Lowest energy at 3/2 flux quanta per cell in a square lattice with plane group p4

A spinless charge in the infinite plane has H = (−i∇ − A)² + V, with

V = −0.4 C₁ − 0.4 C₂
C₁ = cos x + cos y
C₂ = cos(2x + y) + cos(x − 2y)

Lengths are in units of a/2π and energies of (2πħ/a)²/2m, for a square of side a. Reciprocal vectors G = (h, j) have integer entries, and |G|² = h² + j². The field B = curl A is uniform, and B times the cell's area is 2π × 3/2. Bound the bottom E₀ of the spectrum.

Bounds are rounded outwards (lower ones down, upper ones up) unless marked ≈, and the factors exp(−X/2) and √(1 − exp(−X)) below are rounded up. Percentages come from the printed numbers.

The cell's area is 4π², so B ≈ 0.23873, and without V the Landau levels are (2n + 1)B. Term by term, V ≥ v = −(0.4×2 + 0.4×2) = −1.6. Hence E₀ ≥ B + v ≥ −1.362. By the diamagnetic inequality, E₀ is also at least its value with no field, which plane waves put above −0.200. To mix the two, let K = (−i∇ − A)² ≥ B and write H = 0.1K + (0.9K + V). The bracket is at least the bottom of −0.9∇² + V, which plane waves put above −0.223. So E₀ ≥ 0.1B − 0.223 ≥ −0.200, which gains nothing.

Let P project on the lowest Landau level. It turns a wave exp(iG·r) into exp(−X/2) times a unitary, with X = |G|²/2B. These are the waves of V and V²:

wave | G² | sum of coefficients' sizes ≤ | X | exp(−X/2) ≤
C₁ | 1 | 2 | 2.094 | 0.351
C₂ | 5 | 2 | 10.5 | 0.006
C₃ = cos x cos y | 2 | 1 | 4.19 | 0.124
C₄ = cos 2x + cos 2y | 4 | 2 | 8.38 | 0.016
C₅ = cos 2x cos 2y | 8 | 1 | 16.8 | 0.001
C₆ = cos(3x + y) + cos(x − 3y) | 10 | 2 | 20.9 | 0.001
C₇ = cos(3x − y) + cos(x + 3y) | 10 | 2 | 20.9 | 0.001
C₈ = cos(4x + 2y) + cos(2x − 4y) | 20 | 2 | 41.9 | 0.001

So ‖PVP‖ ≤ 0.8×0.351 + 0.8×0.006 = 0.2856. Each wave leaks out of the level with amplitude √(1 − exp(−X)), so the squared coupling to higher levels is at most (0.8×0.937 + 0.8×1)² ≤ 2.402. It's also at most ‖PV²P‖, and
V² = 0.32 + 0.64 C₃ + 0.24 C₄ + 0.32 C₅ + 0.16 C₆ + 0.16 C₇ + 0.08 C₈
makes that at most 0.32 + 0.64×0.124 + 0.48×0.016 + 0.32×0.001 + 0.32×0.001 + 0.32×0.001 + 0.16×0.001 ≤ 0.409. The two blocks of H are at least B − 0.2856 ≥ −0.0469 and 3B + v ≥ −0.8839. The 2×2 matrix with that diagonal and squared coupling 0.409 gives E₀ ≥ −1.230, which is no improvement. From above, the level's Gaussian state damps each wave by exp(−X). Centred at (0, 0)π, where C₁ ≈ 2.00 and C₂ ≈ 2.00, it gives E₀ ≤ 0.141.

The unitaries for (1, 0) and (0, 1) commute up to exp(±2πi × 2/3), so they reduce to 3×3 clock and shift matrices, times phases exp(iθ₁) and exp(iθ₂). Now let P keep N levels. At each θ, Ritz's method gives an upper bound. Any E < (2N + 1)B + v is a lower one if no eigenvalue falls below it on subtracting [PV²P − (PVP)²]/[(2N + 1)B + v − E] (Schur). The best state's energy is stationary in θ, so a grid of half-spacing δ misses it by at most ½Σ|V(G)|(|h| + |j|)²δ² ≈ 4.00δ², an allowance that the lower bounds include.

N | (2N + 1)B + v | E₀ ≥ | E₀ ≤ | width/(B − E₀) | allowance for θ | time
1 | −0.88 | −1.172 | 0.048 | 356% | 0.014 | 0.2 s
2 | −0.41 | −0.786 | 0.039 | 241% | 0.014 | 0.2 s
4 | 0.55 | −0.318 | −0.040 | 81% | 0.0015 | 2.1 s
8 | 2.46 | −0.138 | −0.076 | 18% | 0.0015 | 2.1 s
20 | 8.19 | −0.1052 | −0.1038 | 0.41% | 1.9×10⁻⁵ | 11 s

So −0.1052 ≤ E₀ ≤ −0.1038, and the lattice lowers the energy by between 0.3425 and 0.3440. The table's percentages take B − E₀ as 0.3425. The lowest level's upper bound alone finds 56% of the proved 0.3425. At other fields:

flux quanta | B | E₀ | B − E₀
0 | 0 | [−0.200, −0.199] | [0.199, 0.200]
1 | 0.1592 | [−0.166, −0.147] | [0.306, 0.326]
3/2 | 0.23873 | [−0.1052, −0.1038] | [0.3425, 0.3440]
4 | 0.6366 | [0.107, 0.109] | [0.527, 0.530]